The best shape of cluster for the t–J model on a two-dimensional net with 10-rings and four sites per cell at n = 1/2

Spin-½ electrons move on an infinite two-dimensional lattice with sites A, B, C and D in each cell, and the operators c are projected so that no site is doubly occupied. Each cell's bonds, with the far end's cell offset in brackets, are of three types:
  α: A–B, B–C
  β: B–D, B–D(0,1)
  γ: A–C(1,1)
Coordination numbers are 2 for A, C and D, and 4 for B.

  H = Σ_bonds [−t T_ij + J(S_i·S_j − (1/4) n_i n_j)],

with T_ij = Σ_σ (c†_iσ c_jσ + h.c.), n_i = n_i↑ + n_i↓ and S_i the spin at i. Here t = 1 and J = 0.2. There are n = 1/2 electrons per site, or 2 per cell, and e is the ground-state energy per site.

Which of these clusters of five sites gives the highest lower bound on e? Sites are named by position, so B10 is site B of cell (1,0).
  (a) A00 B00 D00 B11 C11
  (b) A00 B00 B01 D01 C11
  (c) A00 B00 C00 D00 C11
  (d) A00 B00 D00 D01 C11

Bounds are rounded outwards (lower ones down, upper ones up). Gaps come from the printed numbers.

Averaging a ground state over the lattice's symmetries keeps its energy and gives equivalent terms equal means. The equivalent sites are A ~ C. So if a cluster operator h has the same total coefficient, for each type of term, as one cell of H − μ Σ n_i, then 4e − 2μ = ⟨h⟩, which is at least the lowest level λ of h over all sectors of particle number and Sᶻ. Each bound has its own best μ, and a cluster's means refer to a mixture of the lowest states of h with the right density. A cell has two α bonds, two β bonds and one γ bond, so with the sites numbered as listed, equal weights are:
cluster | bonds | shape | weight of a bond (α, β, γ) | of a site (A, B, D)
(a) | α 12 45, β 23, γ 15 | path | 1, 2, 1 | 1, 1/2, 1
(b) | α 12, β 24 34, γ 15 | path | 2, 1, 1 | 1, 1/2, 1
(c) | α 12 23, β 24, γ 15 | tree | 1, 2, 1 | 2/3, 1, 1
(d) | α 12, β 23 24, γ 15 | tree | 2, 1, 1 | 1, 1, 1/2

Upper bounds come from trial states. Uncorrelated sites, filled at random, have energy −1/64. A Fermi sea with one fixed spin direction on each site (a net spin of 0.25 per site) gives e ≤ −0.6811. Separate strips holding 14/15 of the bonds, in matrix-product states of bond dimension 120, give e ≤ −0.6847. A gap is the distance from a lower bound to −0.6847, relative to the energy −1/64 + 0.6847 ≈ 0.6691 gained over the uncorrelated sites.

Each bound is at its best μ. N lists the particle numbers in one optimal mixture, with uncertified probabilities.
cluster | equal weights | optimized weights | gap | N | seconds
(a) | −0.9239 | −0.8989 | 32% | 2 (0.49), 3 (0.51) | 0.1
(b) | −0.8888 | −0.8658 | 27% | 2 (0.48), 3 (0.52) | <0.1
(c) | −0.8821 | −0.8777 | 29% | 2 (0.50), 3 (0.50) | <0.1
(d) | −0.8339 | −0.8338 | 22% | 2 (0.53), 3 (0.47) | <0.1

Cluster (d) is best either way. Reweighting helps (a) most, by 0.0250.

The weights of (a), at μ = −0.16, round to
  h = −1.55 T_12 − 0.45 T_45 − 2 T_23 − T_15 + 0.19 S_1·S_2 + 0.21 S_4·S_5 + 0.4 S_2·S_3 + 0.2 S_1·S_5 − 0.16 n_1 n_2 + 0.06 n_4 n_5 − 0.1 n_2 n_3 − 0.05 n_1 n_5 + 0.21 n_1 + 0.11 n_5 + 0.16 n_2 + 0.16 n_3.
With 0, 1, 2, … electrons the lowest levels are about 0.00, −2.44, −3.273, −3.277, −2.49, −0.13. The proved minimum gives e ≥ [−3.2771 − 0.16 × 2]/4 ≥ −0.8993. A separate certificate, not shown, has less rounded coefficients, and its own minimum over all particle numbers gives −0.8989.

The weights of (b), at μ = −0.17, round to
  h = −2 T_12 − 1.4 T_24 − 0.6 T_34 − T_15 + 0.4 S_1·S_2 + 0.08 S_2·S_4 + 0.32 S_3·S_4 + 0.2 S_1·S_5 − 0.1 n_1 n_2 − 0.18 n_2 n_4 + 0.08 n_3 n_4 − 0.05 n_1 n_5 + 0.24 n_1 + 0.1 n_5 + 0.15 n_2 + 0.02 n_3 + 0.17 n_4.
The levels are about 0.00, −2.42, −3.124, −3.122, −2.48, −0.14. The proved minimum gives e ≥ [−3.1244 − 0.17 × 2]/4 = −0.8661. A separate certificate with less rounded coefficients gives −0.8658.

For (d), at μ = −0.05, h is the sum over rows of the coefficient times the average of the operators.
operators | equal share | mean at equal shares (uncertified) | optimized coefficient, rounded
n_i on A and C, total 0.1:
  n_1 | 1/2 | 0.51 | 0.08
  n_5 | 1/2 | 0.49 | 0.02
The terms that leave no choice add −2 T_12 − 2(T_23 + T_24)/2 − T_15 + 0.4 S_1·S_2 − 0.1 n_1 n_2 + 0.4(S_2·S_3 + S_2·S_4)/2 − 0.1(n_2 n_3 + n_2 n_4)/2 + 0.2 S_1·S_5 − 0.05 n_1 n_5 + 0.05 n_2 + 0.05(n_3 + n_4)/2.
The levels are about 0.00, −2.53, −3.235, −3.235, −2.69, −0.49. The proved minimum gives e ≥ [−3.2353 − 0.05 × 2]/4 ≥ −0.8339. A separate certificate with less rounded coefficients gives −0.8338.

The gap 0.1491 of (d) splits among the terms of H by the difference of their uncertified means:
term | coefficient per site | mean in the bound | in the best trial state | part of the gap
T_ij on α bonds | −0.5 | 0.6606 | 0.4486 | 0.106
T_ij on β bonds | −0.5 | 0.5997 | 0.4912 | 0.054
T_ij on γ bonds | −0.25 | 0.6899 | 0.7611 | −0.018
S_i·S_j on β bonds | 0.1 | −0.1089 | −0.0497 | 0.006
Five smaller terms, not listed, make up 0.001.

Two shapes can share H, each adding its own λ. Pairing (d) with (c) gives −0.8323, and pairing it with (a) or (b) gains nothing at this precision.

Result: −0.8323 ≤ e ≤ −0.6847, a gap of 22%. The lower bound comes from pairing (d) with (c), by a separate certificate that is not shown.

With J set to zero, the optimized bounds become (a) −0.8735, (b) −0.8366, (c) −0.8528 and (d) −0.8043, so the lead is unchanged.